Weighted clusters for the spin-1/2 ring-exchange model on the face-centred cubic lattice, K = 0.3

Spins 1/2 sit on the infinite face-centred cubic lattice. Its 3D cell has one site (A), and A(1,0,0) is A shifted by (1,0,0) cells. Each cell's six bonds are equivalent, with J = 1: A–A(1,0,0), A–A(0,1,0), A–A(0,0,1), A–A(1,−1,0), A–A(1,0,1), A–A(0,1,1).
H = Σ J Sᵢ·Sⱼ + K Σ R counts each bond once, with K = 0.3 and ħ = 1. Each cell has a term R on the rings A–A(0,0,1)–A(1,−1,1)–A(1,−1,0), A–A(0,1,0)–A(1,1,1)–A(1,0,1) and A–A(0,1,1)–A(1,1,1)–A(1,0,0). It is the cyclic permutation of the four spins plus its inverse. Bound the ground-state energy per site, e.

Bounds are rounded outwards (lower ones down, upper ones up), and a tiny safety margin can shift even round values. Gaps and percentages come from the printed numbers.

Let c be the mean of ⟨S·S⟩ over the bonds and r that of ⟨R⟩ over the rings. Then e = 6c + 0.9 r. One bond has S·S = −3/4, 1/4 at total spin 0, 1, with levels −0.75, 0.25. R lies between −2 and 2. Term by term, e ≥ −6 × 0.75 − 3 × 0.6 = −6.3000.

Any state bounds e from above. These repeat a unit along the given cell vectors, perhaps with commuting or disjoint gates on top, so that interval arithmetic can evaluate them on the infinite lattice.
optimized unit | repeated by | e ≤
four unentangled spins | (1,1,1) (1,0,2) (1,−1,−1) | −0.5 + 10⁻⁶
one 16-site cluster | (3,−1,1) (1,1,3) (0,2,0) | −0.7365
one 8-site cluster joined by two 4-site gates | (2,0,0) (1,0,2) (1,−2,0) | −0.8177

For Anderson's cluster bound, spread one cell's total couplings, 6 for c and 0.9 for r, over the matching terms in a cluster, to make an operator W. Averaged over its symmetry copies, ⟨W⟩ = e in the ground state, so e ≥ λ for its lowest eigenvalue λ. The weights can be tuned, and other terms added with weights that cancel over equivalent places, since neither changes that average. These are six of 39 clusters tried with tuned weights, each the best trade-off of bound and simplicity in its size range, except II, picked as a weaker contrast:
I, a triangle with three of its 22 neighbours: A, A(1,0,0), A(0,0,−1), A(0,1,0), A(1,−1,0), A(1,−1,−1)
II, a square with two of its 26 neighbours: A, A(1,0,0), A(1,1,1), A(0,1,1), A(0,1,0), A(1,0,1)
III, A with seven of its twelve neighbours: A, A(−1,0,0), A(0,1,1), A(0,−1,−1), A(0,−1,0), A(0,0,1), A(−1,1,0), A(−1,0,−1)
IV, a bond with nine of its 18 neighbours: A, A(1,0,0), A(2,0,0), A(0,1,0), A(0,0,−1), A(1,−1,0), A(1,0,1), A(0,1,1), A(0,−1,−1), A(1,1,1), A(1,−1,−1)
V, A with its twelve neighbours: A, A(1,0,0), A(−1,0,0), A(0,1,0), A(0,−1,0), A(0,0,1), A(0,0,−1), A(1,−1,0), A(−1,1,0), A(1,0,1), A(−1,0,−1), A(0,1,1), A(0,−1,−1)
VI, a tetrahedron with twelve of its 24 neighbours: A, A(1,0,0), A(0,1,0), A(0,0,−1), A(1,1,0), A(1,−1,0), A(−1,1,0), A(1,0,1), A(1,0,−1), A(−1,0,−1), A(0,1,1), A(0,1,−1), A(0,−1,−1), A(1,1,1), A(1,−1,−1), A(−1,1,−1)

The table has certified lower bounds on e, with the number of free weights in brackets. The gap is from a row's best bound to the best trial state's energy, relative to 1.0427, that state's depth below the infinite-temperature energy 0.225.
cluster | sites | bonds | equal weights | tuned weights | added pair terms | added four-site terms | gap | seconds
I | 6 | 11 | −3.0586 | −2.7404 (6) | none free | −2.5342 (16) | 165% | 0.1
II | 6 | 12 | −3.3001 | none free | none free | none free | 238% | <0.1
III | 8 | 17 | −2.6570 | −2.3030 (5) | −2.3020 (7) | −1.9887 (29) | 112% | 0.4
IV | 11 | 26 | −2.5131 | −1.9992 (11) | −1.9626 (20) | −1.6953 (192) | 84% | 16
V | 13 | 36 | −1.8865 | −1.6844 (1) | none free | −1.6699 (4) | 82% | 1
VI | 16 | 48 | −1.7533 | −1.5778 (3) | −1.5740 (4) | not run | 73% | 19
On VI, tuned weights close 19% of the gap from −1.7533 and added pair terms 0.41%.

Number the sites of VI from 1 to 16. Each row's terms share its weight evenly.
for | terms | equal weight | mean in a ground state of that W | tuned weight
c | 1–2, 1–3, 1–4, 2–3, 2–4, 3–4 | 0.75 | −0.119 | 1.68
c | 1–6, 1–7, 1–8, 1–10, 1–11, 1–13, 2–5, 2–6, 2–8, 2–9, 2–14, 2–15, 3–5, 3–7, 3–11, 3–12, 3–14, 3–16, 4–9, 4–10, 4–12, 4–13, 4–15, 4–16 | 3 | −0.105 | 3.7
c | 5–9, 5–12, 6–13, 6–15, 7–10, 7–16, 8–11, 8–14, 9–12, 10–16, 11–14, 13–15 | 1.5 | −0.240 | −0.17
c | 5–14, 6–8, 7–11, 9–15, 10–13, 12–16 | 0.75 | −0.183 | 0.79
r | 1–3–14–8, 1–11–14–2, 3–11–8–2, 4–1–6–15, 4–3–5–9, 4–12–5–2, 10–7–3–4, 10–16–3–1, 12–3–2–9, 13–1–2–15, 13–4–2–6, 16–7–1–4 | 0.9 | −0.946 | 0.9
Equal weights let c be −0.240 on 5–9 but −0.105 on the equivalent 1–6. Tuning gives these two terms the weights −0.014 and 0.15, and both means become −0.135 in a mixture of the tuned W's lowest states. For total Sᶻ = 0, 1, 2, 3, 4, W's lowest levels are −1.5780, −1.5780, −1.5780, −1.4771, −1.3426, and no other sector goes below the least of them. With these rounded weights, interval Cholesky factorization proves W ≥ −1.5780, so e ≥ −1.5780. The table's −1.5778 comes from a separate certificate, with the weights tuned to seven decimals.

That optimum still tells apart operators that the lattice makes equivalent. Added terms equalize the set below.
added terms | mean beforehand | weight
S·S on 1–5, 1–9, 1–12, 2–7, 2–10, 2–16, 3–6, 3–13, 3–15, 4–8, 4–11, 4–14 | 0.046 | −0.22
S·S on 5–8, 5–11, 5–15, 5–16, 6–9, 6–10, 6–11, 6–14, 7–8, 7–12, 7–13, 7–14, 8–13, 8–15, 9–13, 9–14, 9–16, 10–11, 10–12, 10–15, 11–16, 12–14, 12–15, 13–16 | 0.076 | 0.22
The five earlier weights are now 1.61, 3.87, −0.28, 0.8, 0.9. With this rounding, W ≥ −1.5743, so e ≥ −1.5743, a gain of 0.0037. The table's −1.5740 comes from a separate certificate, with the weights tuned to seven decimals.

The best lower bound is the table's entry for VI with added pair terms, whose certificate isn't printed. So −1.5740 ≤ e ≤ −0.8177, which is 0.3177 to 1.0740 below the unentangled state's −0.5. Diagonalizing 15 sites with periods (2,1,1) (2,−2,1) (1,−2,−2) gives an uncertified −1.0562.
uncertified mean | optimum of cluster VI | best trial state | difference × coefficient in e
c | −0.1393 | −0.1052 | 0.2046
r | −0.8200 | −0.2074 | 0.5513
The last column adds up to 0.7559, which differs from cluster VI's gap of 0.7563 owing to rounding.

Retuning cluster V, without added terms, at other values of K gives these bounds, beside its uncertified means:
K | e ≥ | c | r
−0.3 | −2.0410 | −0.14 | 1.35
−0.1 | −1.2355 | −0.14 | 1.33
0.1 | −1.1289 | −0.14 | −0.91
0.5 | −2.3038 | −0.12 | −1.07
0.7 | −2.9453 | −0.12 | −1.07
1.1 | −4.2373 | −0.11 | −1.08
Used as a trial state at another K, the original ground state has energy e + (3r)(K − 0.3), which can't be below that row's bound. Since e ≤ −0.8177, K = 1.1 gives r ≥ (−4.2373 + 0.8177)/2.4 ≥ −1.425 and K = −0.1 gives r ≤ (−1.2355 + 0.8177)/(−1.2) ≤ 0.349.